Five particles of charge −1 and three of charge 1 in a parabolic dot, at coupling 0.03

In the 3D continuum and in oscillator units, H = Σ (pᵢ² + rᵢ²)/2 + 0.03Σ qᵢqⱼ/rᵢⱼ, with each pair counted once, q = −1 for five particles and q = 1 for three, and no exchange symmetry imposed. Bound the lowest energy E.

Final and intermediate bounds are rounded outwards (lower ones down, upper ones up). Gaps come from the printed numbers.

1. Hall and Post's identity. Σ pᵢ² = ((Σ pᵢ)² + Σ (pᵢ − pⱼ)²)/8, and the same holds for positions. A pair has r = rᵢⱼ, −i∇ = (pᵢ − pⱼ)/2 and g = 4qᵢqⱼ times the coupling. H is the centre of mass, at 3/2, plus 1/4 of a sum over pairs of h = −∇² + r²/4 + g/r, with g = 0.12 for ten −− pairs, 0.12 for three ++ pairs and −0.12 for 15 +− pairs. Replacing each h by its lowest level bounds E from below. That is an s level, so only s levels count here. At g = 0 the first two are 3/2 and 7/2. In the first, ⟨1/r⟩ = √(2/π), which is between 0.79788 and 0.79789, ⟨r⟩ is twice that, and 1/r has the variance 1 − 2/π < 0.3634.

2. Shared kinetic energy and Bazley. An attraction can take a share t of the kinetic energy, which makes a hydrogen atom at −g²/(4t) and leaves an oscillator scaled by √(1 − t). By Cauchy–Schwarz, a repulsion lifts the lowest level by at least g/⟨r⟩, up to the next s level (Bazley).
g = 0.12: h ≥ 1.5 + min(0.12/(2·0.79789), 2) ≥ 1.575198
g = −0.12: h ≥ 1.5·√0.93 − 0.12²/(4·0.07) ≥ 1.395119
So E ≥ 3/2 + (13/4)·1.575198 + (15/4)·1.395119 ≥ 11.85108.

3. Temple's inequality. In the ground state at g = 0, h has the mean 3/2 + g√(2/π) and the variance g²(1 − 2/π). If the mean is below the second s level, the lowest is at least mean − variance/(second − mean). A repulsion only raises levels, and for an attraction, Weyl's inequality bounds the second s level by the oscillator's second plus the atom's first.
g = 0.12: the second s level is at least 3.5, and the mean is between 1.595746 and 1.595747, so h ≥ 1.595746 − 0.3634·0.12²/(3.5 − 1.595747) ≥ 1.592997.
g = −0.12: the second s level is at least 3.5·√0.955 − 0.12²/(4·0.045) ≥ 3.340, and the mean is between 1.404253 and 1.404254, so h ≥ 1.404253 − 0.3634·0.12²/(3.340 − 1.404254) ≥ 1.401549.
So E ≥ 3/2 + (13/4)·1.592997 + (15/4)·1.401549 ≥ 11.93304.

4. A squeezed Gaussian. Any state's mean energy bounds E from above. Take the ground state without charges, and multiply the variance of each relative (Jacobi) mode by some u, which makes its energy 0.75(u + 1/u). A pair whose variance is multiplied by s has ⟨1/r⟩ = √(2/π)/√s. A like pair has its group's factor. The variance of a +− pair comes from each particle's offset from its group's centre, with the share (n − 1)/(2n) for a group of n, and the rest from the centres' separation. Take u = 1.008 for the four modes within the negative charges, 0.99 for the two modes within the positive charges and 0.97 for the motion of one sign against the other. A +− pair's variance is then multiplied by 0.4·1.008 + (1/3)·0.99 + (4/15)·0.97 = 7439/7500.
The relative oscillators give 0.75·(4·(1.008 + 1/1.008) + 2·(0.99 + 1/0.99) + 0.97 + 1/0.97) ≤ 10.501038, and the charges 0.03·√(2/π)·(10/√1.008 + 3/√0.99 − 15/√(7439/7500)) ≤ −0.049932. So E ≤ 3/2 + 10.501038 − 0.049932 ≤ 11.95111.

Result: 11.93304 ≤ E ≤ 11.95111. Relative to the attraction in the free ground state, 15·0.03·√(2/π) ≈ 0.359, the gaps are 27.9% (shared kinetic energy and Bazley) and 5.0% (Temple). So the charges lower the energy from 12.

Second case. H = Σ (pᵢ² + rᵢ²)/2 + 0.06Σ qᵢqⱼ/rᵢⱼ, with each pair counted once, q = −1 for five particles and q = 1 for three, and no exchange symmetry imposed.

1. Hall and Post's identity. H is the centre of mass, at 3/2, plus 1/4 of a sum over pairs of h = −∇² + r²/4 + g/r, with g = 0.24 for ten −− pairs, 0.24 for three ++ pairs and −0.24 for 15 +− pairs.

2. Shared kinetic energy and Bazley.
g = 0.24: h ≥ 1.5 + min(0.24/(2·0.79789), 2) ≥ 1.65039
g = −0.24: h ≥ 1.5·√0.87 − 0.24²/(4·0.13) ≥ 1.28833
So E ≥ 3/2 + (13/4)·1.65039 + (15/4)·1.28833 ≥ 11.6950.

3. Temple's inequality.
g = 0.24: the second s level is at least 3.5, and the mean is between 1.69149 and 1.69150, so h ≥ 1.69149 − 0.3634·0.24²/(3.5 − 1.69150) ≥ 1.67991.
g = −0.24: the second s level is at least 3.5·√0.91 − 0.24²/(4·0.09) ≥ 3.178, and the mean is between 1.30850 and 1.30851, so h ≥ 1.30850 − 0.3634·0.24²/(3.178 − 1.30851) ≥ 1.29730.
So E ≥ 3/2 + (13/4)·1.67991 + (15/4)·1.29730 ≥ 11.8245.

4. A squeezed Gaussian. Take u = 1.01 for the four modes within the negative charges, 0.98 for the two modes within the positive charges and 0.94 for the motion of one sign against the other. A +− pair's variance is then multiplied by 0.4·1.01 + (1/3)·0.98 + (4/15)·0.94 = 368/375.
The relative oscillators give 0.75·(4·(1.01 + 1/1.01) + 2·(0.98 + 1/0.98) + 0.94 + 1/0.94) ≤ 10.50379, and the charges 0.06·√(2/π)·(10/√1.01 + 3/√0.98 − 15/√(368/375)) ≤ −0.10346. So E ≤ 3/2 + 10.50379 − 0.10346 ≤ 11.9004.

Result: 11.8245 ≤ E ≤ 11.9004. Relative to the attraction in the free ground state, 15·0.06·√(2/π) ≈ 0.718, the gaps are 28.6% (shared kinetic energy and Bazley) and 10.6% (Temple). So the charges lower the energy from 12.

Third case. H = Σ (pᵢ² + rᵢ²)/2 + 0.1Σ qᵢqⱼ/rᵢⱼ, with each pair counted once, q = −1 for five particles and q = 1 for three, and no exchange symmetry imposed.

1. Hall and Post's identity. H is the centre of mass, at 3/2, plus 1/4 of a sum over pairs of h = −∇² + r²/4 + g/r, with g = 0.4 for ten −− pairs, 0.4 for three ++ pairs and −0.4 for 15 +− pairs.

2. Shared kinetic energy and Bazley.
g = 0.4: h ≥ 1.5 + min(0.4/(2·0.79789), 2) ≥ 1.75066
g = −0.4: h ≥ 1.5·√0.78 − 0.4²/(4·0.22) ≥ 1.14294
So E ≥ 3/2 + (13/4)·1.75066 + (15/4)·1.14294 ≥ 11.4756.

3. Temple's inequality.
g = 0.4: the second s level is at least 3.5, and the mean is between 1.81915 and 1.81916, so h ≥ 1.81915 − 0.3634·0.4²/(3.5 − 1.81916) ≥ 1.78455.
g = −0.4: the second s level is at least 3.5·√0.85 − 0.4²/(4·0.15) ≥ 2.960, and the mean is between 1.18084 and 1.18085, so h ≥ 1.18084 − 0.3634·0.4²/(2.960 − 1.18085) ≥ 1.14815.
So E ≥ 3/2 + (13/4)·1.78455 + (15/4)·1.14815 ≥ 11.6053.

4. A squeezed Gaussian. Take u = 1.02 for the four modes within the negative charges, 0.97 for the two modes within the positive charges and 0.9 for the motion of one sign against the other. A +− pair's variance is then multiplied by 0.4·1.02 + (1/3)·0.97 + (4/15)·0.9 = 1457/1500.
The relative oscillators give 0.75·(4·(1.02 + 1/1.02) + 2·(0.97 + 1/0.97) + 0.9 + 1/0.9) ≤ 10.51091, and the charges 0.1·√(2/π)·(10/√1.02 + 3/√0.97 − 15/√(1457/1500)) ≤ −0.18129. So E ≤ 3/2 + 10.51091 − 0.18129 ≤ 11.8297.

Result: 11.6053 ≤ E ≤ 11.8297. Relative to the attraction in the free ground state, 15·0.1·√(2/π) ≈ 1.20, the gaps are 29.5% (shared kinetic energy and Bazley) and 18.7% (Temple). So the charges lower the energy from 12.